Delsarte–Yudin bounds for 4 particles on the sphere S² with the attractive–repulsive power law r⁴ − 2r³

N = 4 classical particles lie on the unit sphere in ℝ³, and r is the chord between two. The energy E sums r⁴ − 2r³ over all 6 pairs, and E₀ is its minimum. Particles may coincide.

Bounds, including those on the energy's second difference in N, are rounded outwards (lower ones down, upper ones up). Gaps and the slack on the trial come from the printed bounds.

Write r⁴ − 2r³ as f(t), with t = x·y = 1 − r²/2. The zonal polynomials of S² are P₁ = t, P₂ = (3t² − 1)/2, P₃ = (5t³ − 3t)/2, P₄ = (35t⁴ − 30t² + 3)/8, P₅ = (63t⁵ − 70t³ + 15t)/8, … By the addition theorem, each structure factor S_k = 1 + (1/2) Σ_pairs P_k(t) is a sum of squares. For h = Σ c_k P_k,
E = 8 c₀ − 2 h(1) + Σ_pairs (f − h) + 2 Σ_(k≥1) c_k S_k,
so E₀ ≥ 8 c₀ − 2 h(1) if h ≤ f and c₁, c₂, … ≥ 0. Numerically f = −1.07 + 0.229 P₁ + 1.14 P₂ − 0.194 P₃ − 0.0575 P₄ − 0.0234 P₅ − 0.0114 P₆ + … The negative P₃ term rules out h = f.

Linear programs find h, and interval arithmetic proves h ≤ f. The dual optimum (uncertified) gives a particle w partners at each contact point t, and its first negative S_k shows the least degree worth trying next.
degree | t (w) with w ≥ 0.01 | f(t) | lower bound | next S_k ≤ −0.002 (k ≤ 30) | seconds
1 | −0.125 (3) | −1.688 | −10.126 | S₂ = −0.43 | 0.07
2 | −0.333 (3) | −1.598 | −9.5891146 | – | 0.06

The best of 300 descents has, numerically, the point group Td and the same distances around every particle. Its pairs lie at t = −1/3 (×6), where f = −1.598. Its S_k start 0, 0, 2.2, 1.0, 0, 1.6. Its verified energy gives −9.5891146 ≤ E₀ ≤ −9.5891145. Random positions average −6.400, so the correlation energy (the amount that the upper bound saves) is 3.189. Relative to the correlation energy, the gap is 17% at degree 1 and under 0.0001% at 2.

A short certificate is exactly
h = −1.3086 + 0.869 P₂,
with h ≤ f proved on 9 subintervals. It has h(1) = −0.4396 against f(1) = 0, so E₀ ≥ −9.589600. Its slack on the trial is 0.000486. From unrounded values, the S_k supply under 0.1% of that. The table shares out the rest, assigning the trial's pairs to the nearest local minimum of f − h.
t | P₂ | f | h | pairs | share of slack
−0.334 | −0.333 | −1.5976 | −1.5977 | 6 | over 99.9%
1 | 1 | 0 | −0.4396 | 0 | 0%

The same h gives E₀ ≥ −0.6543N² + 0.2198N for every N.
N | lower | trial's sites × occupancy | upper
3 | −5.230 | 3×1 | −5.062
4 | −9.589600 | 4×1 | −9.5891145
5 | −15.259 | 1×2 + 3×1 | −14.507
6 | −22.24 | 2×2 + 2×1 | −21.01
With the best bounds for 4, this puts E₀(5) − 2E₀(4) + E₀(3) between −1.32 and −0.39.